Frustrating spins 5/2 on a strip of 3 edge-sharing triangles

All 5 sites have spin s = 5/2. H = Σ J Sᵢ·Sⱼ over 7 bonds:
J = 2 on 2–3, 3–4
J = 1 on 1–3, 3–5
J = x on 1–2, 2–4, 4–5
As x rises from 0, bound the first point x* at which the ground state's total spin changes.

Bounds are rounded outwards (lower ones down, upper ones up), and the intercepts and slopes of the states' lines are rounded up. Percentages come from the printed bounds.

Write H = A + xB. For x ≤ 0, Lieb–Mattis applies to the sublattices {1,2,4,5} and {3}, of spins 4×5/2 = 10 and 5/2, so S = 15/2. Let E be the lowest energy with S = 15/2, and F that of the other 12 sectors. Certified diagonalization (<0.1 s) gives, at x = 0:
S | multiplets | energy ≥ | slope ⟨B⟩ ≤
7/2 | 120 | −32.236 | 8.702
9/2 | 115 | −34.529 | 11.172
11/2 | 100 | −36.861 | 13.652
13/2 | 79 | −39.221 | 16.138
15/2 | 56 | −41.602 | 18.629
17/2 | 35 | −29.124 | 18.538
19/2 | 20 | −15.022 | 18.494
21/2 | 10 | 0.753 | 18.509
The 5 sectors left out have energy ≥ −30.001.

Split B into solvable pieces, with S(…) summing spins:
  0.5 S₂·S(1,4) ≥ −0.5×(5/2)×(5 + 1) = −7.5; likewise S₄·S(2,5)
  0.5 S₁·S₂ ≥ −0.5×(5/2)×(5/2 + 1) = −4.375; likewise S₄·S₅
Pairs in several pieces get their full J: 2×0.5 = 1 on 1–2, 2–4 (and pairs equivalent by symmetry). So B ≥ −2×7.5 − 2×4.375 = −23.75. By Weyl, F ≥ −39.221 − 23.75x while E's state at x = 0 gives E ≤ −41.601 + 18.629x, so x* ≥ 2.38/42.379 ≥ 0.0561.

E and F are concave, so they lie above their chords and below their states' lines ⟨A⟩ + x⟨B⟩. The spin holds while one of E's lines is under F's chords, and has changed once one of F's lines is under E's chords. A coarse scan first finds the spin changed at x = 1, so start there.
x = 1: E ≥ −23.041 with line −41.496 + 18.457x, and F ≥ −34.283 (S = 3/2) with line −20.206 − 14.076x.
  −41.601 + 18.629x minus F's chord is −2.38 at 0 and 11.311 at 1, so x* ≥ 1×2.38/13.691 ≥ 0.17.
  −20.206 − 14.076x minus E's chord is 21.396 at 0 and −11.241 at 1, so x* ≤ 1×21.396/32.637 ≤ 0.66.
x = 0.5: E ≥ −32.301 with line −41.585 + 18.571x, and F ≥ −32.283 (S = 13/2) with line −37.969 + 11.374x.
  [0, 0.5] is safe: at worst, at 0.5, −32.299 < −32.283.
  −41.585 + 18.571x minus F's chord is −0.0165 at 0.5 and 11.269 at 1, so x* ≥ 0.5 + 0.5×0.0165/11.2855 ≥ 0.5007.
  −37.969 + 11.374x minus E's chord is 0.019 at 0.5 and −3.554 at 1, so x* ≤ 0.5 + 0.5×0.019/3.573 ≤ 0.5027.
x = 0.504: E ≥ −32.2262 with line −41.5854 + 18.5701x, and F ≥ −32.2371 (S = 13/2) with line −37.9568 + 11.3489x.
  −41.5854 + 18.5701x minus F's chord is −0.01735 at 0.5 and 0.0110304 at 0.504, so x* ≥ 0.5 + 0.004×0.01735/0.0283804 ≥ 0.5024.
  −37.9568 + 11.3489x minus E's chord is 0.01865 at 0.5 and −0.0107544 at 0.504, so x* ≤ 0.5 + 0.004×0.01865/0.0294044 ≤ 0.5026.

So 0.5024 ≤ x* ≤ 0.5026. The width is 0.040% of the lower end, and Weyl's bound reached 11% of that end. Classical spins start to cant near 0.500. Further diagonalization finds a ground state with S = 13/2 at x = 0.504; S = 3/2 at x = 1; S = 1/2 at x = 1.5, 2 and 3; S = 3/2 at x = 5; S = 5/2 at x = 10.